Inner projections for two electrons on a 4-sphere

Two electrons on the surface of a 4-sphere in ℝ⁵ have H = −½(∇₁² + ∇₂²) + V, with V = 10/r along the chord r, for unit radius. For a radius of 10 bohr the energy is E/100 hartree. E is the third level of symmetry ³P°, whose states are functions of r times z₁ − z₂.

Bounds are rounded outwards (lower ones down, upper ones up). Gaps come from the printed numbers.

Write the state as f(r) times the free state with orbital momenta 0 and 1. On f, H = 2 + K + V, and means ⟨…⟩ have the weight r⁵(4 − r²) on [0, 2]. Here Krᵏ = ¼k(k + 8) rᵏ − k(k + 4) rᵏ⁻², so Kr = −5/r + (9/4)r, Kr² = −12 + 5r² and Kr³ = −21r + (33/4)r³. Its levels are 0, 5, 12, 21, 32, … ⟨Krᵏ⟩ = 0 and ⟨r⟩ = 32/21 give ⟨r⁻¹⟩ = 24/35, ⟨r²⟩ = 12/5, ⟨r³⟩ = 128/33, ⟨r⁴⟩ = 32/5, ⟨r⁵⟩ = 1536/143, ⟨r⁶⟩ = 128/7, ⟨r⁷⟩ = 2048/65, ⟨r⁸⟩ = 384/7 and ⟨r⁹⟩ = 8192/85.

Schwarz's inequality gives V ≥ |g⟩⟨g|/⟨g²/V⟩ for any g. Choosing g = (K − ε)f makes this weaker repulsion solvable: it lifts as many of K's levels above ε as the quadratic form G = ⟨fg⟩ + ⟨g²/V⟩ has negative directions. Try f = 1 − r² + (7/32)r⁴, with Kf = 12 − 12r² + (21/8)r⁴ and 1/V = r/10:
⟨f²⟩ = ⟨1 − 2r² + (23/16)r⁴ − (7/16)r⁶ + (49/1024)r⁸⟩ = 1 − 24/5 + 46/5 − 8 + 21/8 = 1/40
⟨rf²⟩ = ⟨r − 2r³ + (23/16)r⁵ − (7/16)r⁷ + (49/1024)r⁹⟩ = 32/21 − 256/33 + 2208/143 − 896/65 + 392/85 = 2888/85085.
So G = (1444/425425)(ε − 12)² − (1/40)(ε − 12), negative from 12.000 to 19.365. Hence E − 2 ≥ 19.365.

At ε = 20.473, one of three levels must be lifted:
f = 1 + 3.984r − 6.711r² + 2.335r³
g = −19.92/r + 60.059 − 121.635432r + 103.839303r² − 28.540705r³
⟨fg⟩ ≈ −0.914394
⟨g²/V⟩ ≈ 0.914300.
G ≈ −0.000094 < 0, so E − 2 ≥ 20.473. Bazley's projection on 3, 4, 8, 16 and 32 of K's eigenfunctions gives 20.460, 20.507, 20.5301, 20.531269 and 20.5313192.

Building f from the first n of 1, r, r², …, with Rayleigh–Ritz in the same, encloses E − 2. Gaps are relative to V's shift of this level, about 8.53.
n | lower | upper | gap | time
6 | 20.53122 | 20.53135 | 0.0015% | 20 ms
8 | 20.53132113414 | 20.53132113416 | 2.3×10⁻¹⁰% | 30 ms
So 22.53132113414 ≤ E ≤ 22.53132113416.